Band bottom of a hexagonal array of dots and antidots with space group P6̄m2

A particle in the infinite continuum has H = −∇²/(4π²) + V. The cell is spanned by two unit vectors 120° apart and a perpendicular one of length 0.8. With centres in fractional coordinates, V = −2.5 in a ball of radius 0.12 centred at (0, 0, 1/2); V = 2.5 in a ball of radius 0.24 centred at (1/3, 2/3, 0); and V = 0 elsewhere. Bound its least energy E₀.

Bounds are rounded outwards (lower ones down, upper ones up), and each term in a sum's upper bound is rounded up. Percentage widths come from the printed numbers.

The balls fill f = (4π/3)×0.12³/(0.8×√3/2) ≈ 0.010447 and (4π/3)×0.24³/(0.8×√3/2) ≈ 0.08358 of the cell. So ⟨V⟩ ≈ 0.1828, its variance is σ² ≈ 0.5542, and −2.5 ≤ E₀ ≤ 0.183. Wave vectors are listed in the reciprocal basis, so exp(2πi G·r) is periodic for integers G = (h, j, l), and |G|² = (4/3)[h² + hj + j² + 1.171875l²]. The ground state is periodic, and every wave but the constant has kinetic energy t = |G|² ≥ 4/3. Temple's bound fails, since 4/3 − 2.5 doesn't exceed ⟨V⟩. Capping all those t at 4/3 lowers H to 4/3 + V minus 4/3 times the projector on the constant. So E is a lower bound if 4/3 + V − E is positive, with harmonic mean at least 4/3. At E = −1.195 that mean is 1/(0.010447/(4/3 − 1.305) + 0.08358/(4/3 + 3.695) + 0.905973/(4/3 + 1.195)) ≈ 1.3447.

The Fourier coefficients are V(G) = Σ V f F S, where F = 3(sin x − x cos x)/x³ at x = 2π|G| × radius, and S is the mean of exp(−2πi G·r) over the centres. Let w sum |V(G)|² over a set of equivalent G, so that by Parseval the w total σ². Off the constant, H ≥ t − 2.5, so by the Schur complement any E below −7/6 with Σ w/(t − 2.5 − E) ≤ ⟨V⟩ − E is a lower bound. Try E = −1.301, with F and w calculated from unrounded values:

G | count | t | x | F | S | w | w/(t − 1.199) ≤
(1, 0, 0) | 6 | 4/3 | 0.87, 1.74 | 0.926, 0.728 | 1, −0.5 − 0.866i | 0.16437 | 1.2236
(0, 0, 1) | 2 | 1.5625 | 0.94, 1.88 | 0.914, 0.687 | −1, 1 | 0.05605 | 0.1542
(1, 0, 1) | 12 | 139/48 | 1.28, 2.57 | 0.845, 0.479 | −1, −0.5 − 0.866i | 0.09947 | 0.0587
(1, 1, 0) | 6 | 4 | 1.51, 3.02 | 0.790, 0.341 | 1, 1 | 0.0154 | 0.0055
(2, 0, 0) | 6 | 16/3 | 1.74, 3.48 | 0.728, 0.209 | 1, −0.5 + 0.866i | 0.01864 | 0.0046
(1, 1, 1) | 12 | 5.5625 | 1.78, 3.56 | 0.717, 0.190 | −1, 1 | 0.04103 | 0.0095
(0, 0, 2) | 2 | 6.25 | 1.88, 3.77 | 0.687, 0.138 | 1, 1 | 0.000236 | 0.0001
(2, 0, 1) | 12 | 331/48 | 1.98, 3.96 | 0.659, 0.095 | −1, −0.5 + 0.866i | 0.00421 | 0.0008

The remaining 0.155, or 28% of σ², has t ≥ 91/12 and adds at most 0.0243. The total, 1.4813, is under ⟨V⟩ − E ≥ 1.4838, so E₀ ≥ −1.301, which is worse than −1.195.

Now keep all waves below t = Λ, and write [g] for a function's matrix in them. Schur's bound subtracts ([V²] − [V]²)/(Λ − 2.5 − E) from [V]. Capping the kinetic energy at Λ replaces [V] by [1/(Λ + V − E)]⁻¹ − Λ + E, since a positive g is at least [1/g]⁻¹. Either way, E is a lower bound if t plus that matrix has no eigenvalue below E.

waves | Λ | Ritz (upper) | Schur | capped | width/(⟨V⟩ − E₀) | time
1 | 4/3 | 0.19 | −1.50 | −1.20 | 1067% | 8 ms
21 | 4 | 0.069 | −0.068 | −0.019 | 68% | 9 ms
47 | 6.90 | 0.063 | 0.021 | 0.032 | 24% | 15 ms
149 | 14.1 | 0.0555 | 0.0454 | 0.0470 | 6.5% | 92 ms
393 | 26.9 | 0.0529 | 0.0500 | 0.0502 | 2.1% | 0.9 s
977 | 148/3 | 0.0525 | 0.0512 | 0.0513 | 0.92% | 11 s

So 0.0513 ≤ E₀ ≤ 0.0525. The table's percentages take ⟨V⟩ − E₀ as 0.1303. From 149 waves on, the width falls about as Λ^−1.6. The Ritz state has kinetic energy 0.094, and 3.6% and 2.0% of its weight in the two sets of balls, which fill 1.0% and 8.4%.

Second-order perturbation theory has Σw/t ≈ 0.1233 + 0.0359 + 0.0343 + 0.0039 + 0.0035 + 0.0074 + 4×10⁻⁵ + 0.0006, plus at most 0.0205. Its energy, in [−0.047, −0.026], is provably too low.

At other strengths:

V scaled by | ⟨V⟩ | capped, one wave | E₀ from 393 waves
−1 | −0.183 | −1.370 | [−0.6844, −0.6769]
0.25 | 0.046 | 0.023 | [0.0342, 0.0344]
1 | 0.183 | −1.195 | [0.0502, 0.0529]
4 | 0.731 | −8.683 | [−2.58, −2.27]